Extinction rate of a population with infection, one-way infection and pair annihilation

Each site of an infinite chain is empty (0) or holds a particle (1). Strings of adjacent sites change as follows:
1 → 0 at rate 1
10 → 11 and 01 → 11 at rate 0.75 each
10 → 11 at rate 0.5
11 → 00 at rate 1.5
Bound the gap α above the empty state: the supremum of the rates at which the mean particle number decays exponentially from every finite start.

Bounds are rounded outwards (lower ones down, upper ones up). The percentage width comes from the printed bounds.

Let [w] count the occurrences of a pattern w, with * for any site, and let a prime denote the expected rate of change. Empty sites can be eliminated, as in [10] = [1] − [11]. Then
[1]′ = [1] − 5[11]
[11]′ = 2[1] − 5.5[11] + 2[1*1] − 5[111]
[1*1]′ = 2[11] − 2[1*1] − 5[111] + 2[1**1] − 2.25[1*11] − 2.75[11*1]
[111]′ = 2[11] + 2[1*1] − 10[111] + 1.25[1*11] + 0.75[11*1] − 5[1111]

Lower bounds. These equations need not close. It is enough to find a combination F, at least a multiple of the particle number, with F′ ≤ −γF in every finite configuration; then α ≥ γ.
- F = [1] has F′ = [1] − 5[11]. On the configurations 1, 11, 101, 111, 1001, 1011, 1101, 1111, −F′/F is −1.00, 1.50, −1.00, 2.33, −1.00, 0.67, 0.67, 2.75. In general −F′ + F = 5[11] ≥ 0, which does not show decay.
- F = 5[1] − 3[11] = 2[1] + 3[01] has F′ = −[1] − 8.5[11] − 6[1*1] + 15[111]. On the configurations 1, 11, 101, 111, 1001, 1011, 1101, 1111, −F′/F is 0.20, 1.50, 0.80, 1.22, 0.20, 1.46, 1.46, 1.05. In general −F′ − 0.2F = 0.1[11] + 9[011] + 6[101] ≥ 0, so α ≥ 0.2.
- F = 50[1] − 45[11] − 3[1*1] + 21[111] = 23[1] + 6[01] + 3[001] + 18[010] has F′ = −40[1] + 33.5[11] − 42[1*1] + 30[111] − 6[1**1] + 33[1*11] + 24[11*1] − 105[1111]. On the configurations 1, 11, 101, 111, 1001, 1011, 1101, 1111, −F′/F is 0.80, 0.85, 1.26, 0.83, 0.86, 1.00, 1.08, 1.36. In general −F′ − 0.8F = [11] + 0.6[0011] + 18[0101] + 0.9[0110] + 6[1001] + 26.4[1010] + 53.1[1111] ≥ 0, so α ≥ 0.8.

Upper bounds. Ending the process once its particles span more than 3 sites only speeds the decay. The shapes 1, 11, 101, 111 then have the generator G = [[−3,2,0,0], [2,−5.5,0,2], [2,0,−6,2], [3,2,1,−8]]. The vector f = (22, 19, 17, 18) has −Gf = (28, 24.5, 22, 23) ≤ 1.30f, so α ≤ 1.30. Widths 2, 4, 6, 9, 12 with f optimized give 1.90, 1.08, 0.942, 0.9007, 0.89511 (the last in 5 s).

An F with F′ ≥ −γF likewise gives α ≤ γ. Linear programs over the patterns up to each length, verified in integers, give:
length | α ≥ | α ≤ | seconds
1 | fails (≈ −1.0) | 4.00 | 0.2
2 | 0.205 | 2.06 | 0.2
3 | 0.817 | 1.44 | 0.2
4 | 0.873 | 1.10 | 0.3
5 | 0.8904 | 0.977 | 0.3
6 | 0.8935 | 0.932 | 0.5
8 | 0.89419 | 0.9030 | 5

So 0.89419 ≤ α ≤ 0.89511, a width of 0.10% of the upper bound. Of the lengths tried, 2 is the first to prove exponential extinction.